Stretching zero-point energy of 4-methylenecyclopentene

Consider the 8 bonds to hydrogen of 4-methylenecyclopentene (SMILES C=C1CC=CC1), leaving out all other motion: 1 and 2 are C–H (1.094 Å, a = 1.93 Å⁻¹); 3, 4, 5 and 6 are C–H (1.106 Å, a = 1.98 Å⁻¹); 7 and 8 are C–H (1.093 Å, a = 1.91 Å⁻¹). With Δrᵢ a bond's extension and aᵢ its Morse parameter, let xᵢ = aᵢΔrᵢ ∈ ℝ, pᵢ = −i∂/∂xᵢ and yᵢ = 1 − exp(−xᵢ). Wilson's kinetic matrix and B3LYP/def2-SVP force constants, rounded and without couplings under 0.4%, give symmetric matrices g and f. In cm⁻¹, H = p·gp + y·fy, with

p·gp = 67.5(p₁² + p₂²) + 71.1(p₃² + p₄² + p₅² + p₆²) + 66.1(p₇² + p₈²) − 4.7p₁p₂ − 3(p₃p₄ + p₅p₆),
y·fy = 37500(y₁² + y₂²) + 32400(y₃² + y₄² + y₅² + y₆²) + 38700(y₇² + y₈²) + 800(y₃y₄ + y₅y₆).

Bound its lowest eigenvalue E. All claims are about this model, not about experiment.

Bounds, including any figure marked "at least", are rounded outwards (lower ones down, upper ones up); within lower bounds, ε and d·η/2 are rounded up, and the bonds' energies down. The percentages below come from the printed numbers.

Uncoupled, each bond would be a Morse oscillator with energy √(gᵢᵢfᵢᵢ) − gᵢᵢ/4, in all 2·1574.1153 + 4·1499.9997 + 2·1582.8718 = 12313.9730. Since |2gᵢⱼpᵢpⱼ| ≤ ε(gᵢᵢpᵢ² + gⱼⱼpⱼ²) for ε = |gᵢⱼ|/√(gᵢᵢgⱼⱼ), and likewise for f, paying for the cross terms leaves the shares (0.965, 0.965, 0.978, 0.978, 0.978, 0.978, 1, 1) of the gᵢᵢ and (1, 1, 0.987, 0.987, 0.987, 0.987, 1, 1) of the fᵢᵢ. So E ≥ 2·1546.61 + 4·1473.81 + 2·1582.87 = 12154.2, and with one quantum in bond 3 the next level is at least 14997.52.

Completing a square with any vector field F(x) gives p·gp ≥ div F − F·g⁻¹F. Take F = N(y − η) for a matrix N with diagonal d, so that div F = Σdᵢ(1 − yᵢ), and put η = f⁻¹d/2. What remains is a quadratic form, and

E ≥ tr N − d·η/2 whenever f − Nᵀg⁻¹N ⪰ 0.

For N = diag(1563, 1563, 1510.9, 1510.9, 1510.9, 1510.9, 1599.3, 1599.3) that matrix has the pivots 1260, 4.78, 279, 1.76, 279, 1.76, 4.68, 4.68, and E ≥ 12368.2 − 135.22. The choice N = √(gf) makes the matrix vanish. Its trace is half the sum of the harmonic frequencies 3021.8, 3021.8, 3048.4, 3048.4, 3126.1, 3198.8, 3198.8, 3236.9, which before their rounding is at least 12450.541. It has d = (1590.75, 1590.75, 1517.56, 1517.56, 1517.56, 1517.56, 1599.40, 1599.40) and η = (0.0212, 0.0212, 0.0231, 0.0231, 0.0231, 0.0231, 0.0207, 0.0207), whose unrounded values give d·η/2 ≤ 137.004.

From above, take the product of exp(−bᵢ(1 − mᵢ)xᵢ + bᵢyᵢ), with b = (23.57, 23.57, 21.35, 21.35, 21.35, 21.35, 24.2, 24.2) and means ⟨y⟩ = m = (0.0212, 0.0212, 0.0231, 0.0231, 0.0231, 0.0231, 0.0207, 0.0207). Its energy is 6089.59 (kinetic) + 6088.36 (variances) + 136.88 (m·fm). Ritz's method multiplies it by polynomials in y. Each distance below is to the best opposite bound, 12313.548716 or 12313.548717, relative to the anharmonic correction 137.004.

method | bound | distance | time
N diagonal | ≥ 12232.98 | 59% | 30 ms
N on bonds that meet (14 entries) | ≥ 12313.537 | 0.0086% | 30 ms
N full (64 entries) | ≥ 12313.537 | 0.0086% | 8 ms
degree 0 (1 function) | ≤ 12314.9 | 0.99% | 30 ms
degree 2 (45 functions) | ≤ 12313.569 | 0.015% | 40 ms
degree 4 (495 functions) | ≤ 12313.548740 | 1.8×10⁻⁵% | 60 ms
degree 6 (3003 functions) | ≤ 12313.548717 | 7.3×10⁻⁷% | 100 ms

Temple's inequality, with the variance 0.001776 at degree 6 and the next level's bound 14997.52, gives E ≥ 12313.548716. That beats the full N. So 12313.548716 ≤ E ≤ 12313.548717 for 4-methylenecyclopentene, and the uncoupled value is too high by at least 0.42.

Forcing some entries of N to zero, and maximizing its trace again, shows what the 5 kinds of pair with the largest |NᵢⱼNⱼᵢ| are worth; the loss is the fall in the lower bound. Couplings are relative to the geometric mean of the diagonal, and the correlation of the y's is the Ritz state's.

pairs | bonds | in g | in f | correlation | loss
(1,2) | C–H, C–H | −0.035 | 0 | −0.017 | 54
(3,4) (5,6) | C–H, C–H | −0.021 | 0.012 | −0.017 | 26
(1,3) (1,4) (2,5) (2,6) | C–H, C–H | 0 | 0 | −1×10⁻¹¹ | <0.3
(1,5) (1,6) (2,3) (2,4) | C–H, C–H | 0 | 0 | −1×10⁻¹¹ | <0.3
(1,7) (2,8) | C–H, C–H | 0 | 0 | 0.000 | <0.3

For other masses, recalculate the full N, and the Ritz value at degree 6 with b and m adapted to the new g. A deuteron on bond 1 makes g₁₁ = 36.37 and 11897.909 ≤ E ≤ 11897.921. A deuteron on bond 3 makes g₃₃ = 38.34 and 11918.268 ≤ E ≤ 11918.280. A deuteron on bond 7 makes g₇₇ = 35.61 and 11895.692 ≤ E ≤ 11895.703. In this model deuterium therefore prefers bond 7 (C–H), by at least 2.2 cm⁻¹.

Gaps and ratios use the printed bounds unless stated. Intermediate decimals and uncertified values are each rounded from full precision. The final lower bound is from Temple's inequality.